Two proposed lower bounds for BBe⁸⁺ at R = 0.36

In atomic units and in the continuum, h = −∇²/2 − 5/r₁ − 4/r₂, with the centres fixed 0.36 apart. E is its lowest level.
Test these claims.
(a) The 1s orbital of the first centre is that atom's exact ground state, so perturbing it to first order gives E ≥ −25/2 − 4·(1 − 2.8·e^(−3.6))/0.36.
(b) Give the centres 1/2 and 1/2 of the kinetic energy: E ≥ −(25/2)/(1/2) − 8/(1/2).

Final and intermediate bounds are rounded outwards (lower ones down, upper ones up) unless marked otherwise, with their coefficients and those of P rounded in the safe direction. Gaps come from the printed bounds.

1. A bound that holds. Put ξ = (r₁ + r₂)/0.36, η = (r₂ − r₁)/0.36, x = (1 − η)/2 and ψ = (ξ + c)^σ·e^(βη − pξ)P(x), with σ = 3.24/(2p) − 1. Then hψ/ψ + 2p²/0.36² = (GP/P − f)/(2r₁r₂), where y = 1/(ξ + c),
f = σ[2pc + σ + 1 − 2(p(c² − 1) + cσ)y + (σ − 1)(c² − 1)y²] and GP = x(1 − x)(4(p² − β²)P + 4βP′ − P″) + (1 − 2x)((2β − 0.36)P − P′).
By Barta's inequality, P > 0 and GP ≥ P·max f prove that h is at least −2p²/R², with R the distance between the centres. P comes from the power series, and a polynomial is nonnegative on [0, 1] if its coefficients' running sums are.
At p = 1.28, σ = 3.24/2.56 − 1 ≈ 0.26563, and c = 0.9 gives f ≤ 0.949 + 0.003y + 0.038y² ≤ 0.962 for 0 < y ≤ 1/1.9.
With β = 0.3, P = 1 − 0.73x + 0.97x² − 0.23x³ + 0.27x⁴ has GP − 0.962P = 0.008 + 0.02466x + 0.029132x² − 0.00642x³ + 0.00714x⁴ + 1.6712x⁵ − 1.672272x⁶, with running sums 0.008, 0.03266, 0.061792, 0.055372, 0.062512, 1.733712, 0.06144.
So E ≥ −2·1.28²/0.36² = −2048/81 ≥ −25.284.

2. A trial state. Take e^(−1.17ξ)Y with Y = 1 + 0.3η + 0.3η². The volume element is (ξ² − η²)dξ dη. So for charges Z₁ and Z₂ and a decay rate w in ξ, ⟨h⟩ = 2⟨w²(ξ² − 1) + (1 − η²)Y′²/Y² − R(Z₁ + Z₂)ξ − R(Z₁ − Z₂)η⟩/(R²⟨ξ² − η²⟩), with separate averages over ξ and η. The weight e^(−2.34ξ) on ξ > 1 gives ⟨ξ⟩ = 167/117 and ⟨ξ²⟩ = 30389/13689. Also
Y² = 1 + 0.6η + 0.69η² + 0.18η³ + 0.09η⁴ and (1 − η²)Y′² = 0.09 + 0.36η + 0.27η² − 0.36η³ − 0.36η⁴.
The weight Y² has mean 1.248 on |η| < 1, and gives ⟨η⟩ = 59/312, ⟨η²⟩ = 1271/3276 and ⟨(1 − η²)Y′²/Y²⟩ = 9/104. So
⟨h⟩ ≈ 2(1.17²·1.21996 + 0.0865385 − 3.24·1.42735 − 0.36·0.189103)/(0.36²(2.21996 − 0.387973)), and ⟨h⟩ ≤ −24.733.

3. The claims.
(a) comes to −22.762 (rounded down), and is false: the trial state lies at least 1.971 below it. E is concave in the second charge, so its tangent is an upper bound.
(b) comes to −41, and is sound. The best share for the first is 5/9, which gives −81/2.

Result: −25.284 ≤ E ≤ −24.733. Relative to the trial state's total binding, 24.733, the gaps are 2.2% (local energy) and 65.8% (claim (b)).